Band bottom of a rhombohedral array of quantum dots with space group R3̄m

A particle in the infinite continuum has H = −∇²/(4π²) + V. The cell is spanned by two unit vectors 120° apart and a perpendicular one of length 2, with extra translations (2/3, 1/3, 1/3) and (1/3, 2/3, 2/3). With centres in fractional coordinates, V = −1.5 in balls of radius 0.26 centred at (0, 0, 4/15) and (0, 0, 11/15); and V = 0 elsewhere. Bound its least energy E₀.

Bounds are rounded outwards (lower ones down, upper ones up), and each term in a sum's upper bound is rounded up. Percentage widths come from the printed numbers.

The balls fill f = 6×(4π/3)×0.26³/(2×√3/2) ≈ 0.255035 of the cell. So ⟨V⟩ ≈ −0.3826, its variance is σ² ≈ 0.4275, and −1.5 ≤ E₀ ≤ −0.382. Wave vectors are listed in the reciprocal basis, so exp(2πi G·r) is periodic for integers G = (h, j, l) with j + l − h divisible by 3, and |G|² = (4/3)[h² + hj + j² + 0.1875l²]. The ground state is periodic, and every wave but the constant has kinetic energy t = |G|² ≥ 19/12. Temple's bound is ⟨V⟩ − σ²/(19/12 − 1.5 − ⟨V⟩) ≥ −1.301. Capping all those t at 19/12 lowers H to 19/12 + V minus 19/12 times the projector on the constant. So E is a lower bound if 19/12 + V − E is positive, with harmonic mean at least 19/12. At E = −0.738 that mean is 1/(0.255035/(19/12 − 0.762) + 0.744965/(19/12 + 0.738)) ≈ 1.5837.

The Fourier coefficients are V(G) = V f F S, where F = 3(sin x − x cos x)/x³ at x = 2π|G| × radius, and S is the mean of exp(−2πi G·r) over the centres. Let w sum |V(G)|² over a set of equivalent G, so that by Parseval the w total σ². Off the constant, H ≥ t − 1.5, so by the Schur complement any E below 1/12 with Σ w/(t − 1.5 − E) ≤ ⟨V⟩ − E is a lower bound. Try E = −0.587, with F and w calculated from unrounded values:

G | count | t | x | F | S | w | w/(t − 0.913) ≤
(1, 0, 1) | 6 | 19/12 | 2.06 | 0.636 | −0.105 | 0.003886 | 0.0058
(0, 0, 3) | 2 | 2.25 | 2.45 | 0.515 | 0.309 | 0.00741 | 0.0056
(0, 1, 2) | 6 | 7/3 | 2.50 | 0.501 | −0.978 | 0.210777 | 0.1484
(1, 1, 0) | 6 | 4 | 3.27 | 0.268 | 1 | 0.06308 | 0.0205
(1, 0, 4) | 6 | 16/3 | 3.77 | 0.137 | 0.914 | 0.0138 | 0.0032
(0, 2, 1) | 6 | 67/12 | 3.86 | 0.117 | −0.105 | 0.000132 | 0.0001
(1, 1, 3) | 12 | 6.25 | 4.08 | 0.070 | 0.309 | 0.000824 | 0.0002
(2, 0, 2) | 6 | 19/3 | 4.11 | 0.065 | −0.978 | 0.00353 | 0.0007

The remaining 0.124, or 29% of σ², has t ≥ 91/12 and adds at most 0.0186. The total, 0.2031, is under ⟨V⟩ − E ≥ 0.2044, so E₀ ≥ −0.587, which beats −0.738.

In real space, cut out a ball of radius 0.317 around each dot, with a free (Neumann) wall, which can only lower the energy. These don't overlap, and H ≥ 0 between them. At E = −0.889 the radial solution sin(qr)/r has q ≈ 4.911, no node, and u′/u ≈ −2.360 at r = 0.26. The outer solution, with decay rate 5.924 and no slope at the wall, has the lower value −2.362 there. Joined, they make a positive u with Hu ≥ Eu, so E₀ ≥ −0.889, which is no better than −0.587.

Now keep all waves below t = Λ, and write [g] for a function's matrix in them. Schur's bound subtracts ([V²] − [V]²)/(Λ − 1.5 − E) from [V]. Capping the kinetic energy at Λ replaces [V] by [1/(Λ + V − E)]⁻¹ − Λ + E, since a positive g is at least [1/g]⁻¹. Either way, E is a lower bound if t plus that matrix has no eigenvalue below E.

waves | Λ | Ritz (upper) | Schur | capped | width/(⟨V⟩ − E₀) | time
1 | 19/12 | −0.38 | −0.85 | −0.74 | 248% | 4 ms
15 | 4 | −0.487 | −0.587 | −0.564 | 53% | 5 ms
51 | 91/12 | −0.522 | −0.544 | −0.542 | 14% | 12 ms
155 | 16 | −0.5261 | −0.5327 | −0.5324 | 4.3% | 38 ms
391 | 30.25 | −0.5273 | −0.5299 | −0.5298 | 1.7% | 0.2 s
999 | 667/12 | −0.52783 | −0.52885 | −0.52884 | 0.70% | 2.8 s

So −0.52884 ≤ E₀ ≤ −0.52783. The table's percentages take ⟨V⟩ − E₀ as 0.14523. From 155 waves on, the width falls about as Λ^−1.5. The Ritz state has kinetic energy 0.17, and 46% of its weight in the balls, which fill 26%.

Second-order perturbation theory has Σw/t ≈ 0.0025 + 0.0033 + 0.0903 + 0.0158 + 0.0026 + 2×10⁻⁵ + 0.0001 + 0.0006, plus at most 0.0164. Its energy, in [−0.515, −0.497], is provably too high.

At other strengths:

V scaled by | ⟨V⟩ | capped, one wave | E₀ from 391 waves
−1 | 0.383 | 0.210 | [0.2853, 0.2870]
0.25 | −0.096 | −0.115 | [−0.1037, −0.1035]
1 | −0.383 | −0.738 | [−0.5298, −0.5273]
4 | −1.530 | −4.911 | [−3.819, −3.790]